Quantum Max Cut on the Grötzsch graph, with weights

On 11 qubits, hᵢⱼ = (1 − SWAPᵢⱼ)/2 projects on a singlet. Bound the top eigenvalue λ of Σ w hᵢⱼ over the 20 edges:
w = 3 on 1–2, 1–4, 1–7, 1–9, 2–3, 2–6, 2–8, 3–5, 3–7, 3–10, 4–5, 4–6, 4–10, 5–8, 5–9
w = 2 on 6–11, 7–11, 8–11, 9–11, 10–11

Bounds are rounded outwards (lower ones down, upper ones up). Percentages come from the printed bounds, and the share of λ that the matching achieves is rounded down.

Any state's score bounds λ from below. A maximum cut, {1,2,5,10,11} | {3,4,6,7,8,9}, misses 1–2, 3–7, 4–6, 10–11, and scores 44/2 as a product state. Singlets on the matching 1–7, 2–8, 3–10, 4–6, 5–9 leave 1/4 on the other edges, and score 15 + 40/4 = 25.

From above, a star of d edges has Σh ≤ (d+1)/2, so the positive parts of 2⟨h⟩ − 1 form a fractional matching. Its dual, yᵢ + yⱼ ≥ w with y = 3/2 on {1…10} and 1/2 on {11}, gives λ ≤ (55 + 15.5)/2 = 35.25.

Squares of Hermitian operators are nonnegative, and expand by h² = h and {hᵢⱼ, hᵢₖ} = (hᵢⱼ + hᵢₖ − hⱼₖ)/2. Images are under the 10 symmetries generated by (2 4)(3 5)(7 9)(8 10) and (1 2)(3 4)(6 7)(8 9).
  (4 − (h₁,₂ + h₁,₄) − 2(h₁,₇ + h₁,₉))² = 16 − 4.5(h₁,₂ + h₁,₄) − 8(h₁,₇ + h₁,₉) − 0.5h₂,₄ − (h₂,₇ + h₂,₉ + h₄,₇ + h₄,₉) − 2h₇,₉, weight 6, 5 images
  (2 − (h₁,₇ + h₃,₇ + h₇,₁₁))² = 4 − 2(h₁,₇ + h₃,₇ + h₇,₁₁) − 0.5(h₁,₃ + h₁,₁₁ + h₃,₁₁), weight 3, 5 images
  (3 − (h₆,₁₁ + h₇,₁₁ + h₈,₁₁ + h₉,₁₁ + h₁₀,₁₁))² = 9 − 3(h₆,₁₁ + h₇,₁₁ + h₈,₁₁ + h₉,₁₁ + h₁₀,₁₁) − 0.5(h₆,₇ + h₆,₈ + h₆,₉ + h₆,₁₀ + h₇,₈ + h₇,₉ + h₇,₁₀ + h₈,₉ + h₈,₁₀ + h₉,₁₀), weight 10
The weighted sum is ≥ 0, with constant 5×6×16 + 5×3×4 + 10×9 = 630. Dropping non-edges, each coefficient of −h should reach 18w:
  1–2, 1–4, 2–3, 3–5, 4–5: 2×6×4.5 = 54
  10 edges like 1–7: 6×8 + 3×2 = 54
  6–11, 7–11, 8–11, 9–11, 10–11: 3×2 + 10×3 = 36
So λ ≤ 630/18 = 35.

Diagonalization certifies 30.0973 ≤ λ ≤ 30.0974. Measured from the lower end, the stars are 17% off and these squares 16%. At level k of a hierarchy, a semidefinite program finds the best sum of squares of degree-k polynomials in Paulis or swaps:
  Pauli level 1 (9 moments): λ ≤ 43.5580, 45% off
  swap level 1 (123 moments): λ ≤ 31.7828, 5.6% off
  Pauli level 2 (123 moments, 0.1 s): λ ≤ 31.2119, 3.7% off
  swap level 1 plus products of two edges (629 moments, 1 s): λ ≤ 30.1970, 0.33% off

Uncertified ⟨h⟩ at swap level 1 (in brackets, one of several top eigenstates, symmetrized), for one edge of each symmetry class: 0.49 (0.51) on 1–2, 0.64 (0.58) on 1–7, 0.52 (0.51) on 6–11. The relaxation puts 17.725 on the 55 pairs within {1…11}, where a total spin ≥ 1/2 allows (11 − 1)(11 + 3)/8 = 17.5. That constraint alone gives 31.6481, closing 8% of the gap.

Total spin 11/2 scores 0. For each lower total spin S, the top eigenvalue, and its bound from swap level 1 with ⟨hS²⟩ = S(S+1)⟨h⟩ imposed:
  S = 9/2, irrep [10,1], dimension 11 − 1 = 10: x/2 ≈ 9.498, where x⁴ − 43x³ + 640x² − 3951x + 8649 = 0; bound 9.621
  S = 7/2, irrep [9,2], dimension 55 − 11 = 44: 17.314; bound 18.233
  S = 5/2, irrep [8,3], dimension 165 − 55 = 110: 23.451; bound 24.805
  S = 3/2, irrep [7,4], dimension 330 − 165 = 165: 27.556; bound 29.272
  S = 1/2, irrep [6,5], dimension 462 − 330 = 132: 30.097; bound 31.584
Only S = 1/2 has a bound reaching λ.

By the printed squares alone, the matching achieves 25/35 ≥ 71.4% of λ. With an integral matching the star formula would read (55 + 15)/2 = 35, and the squares prove that too.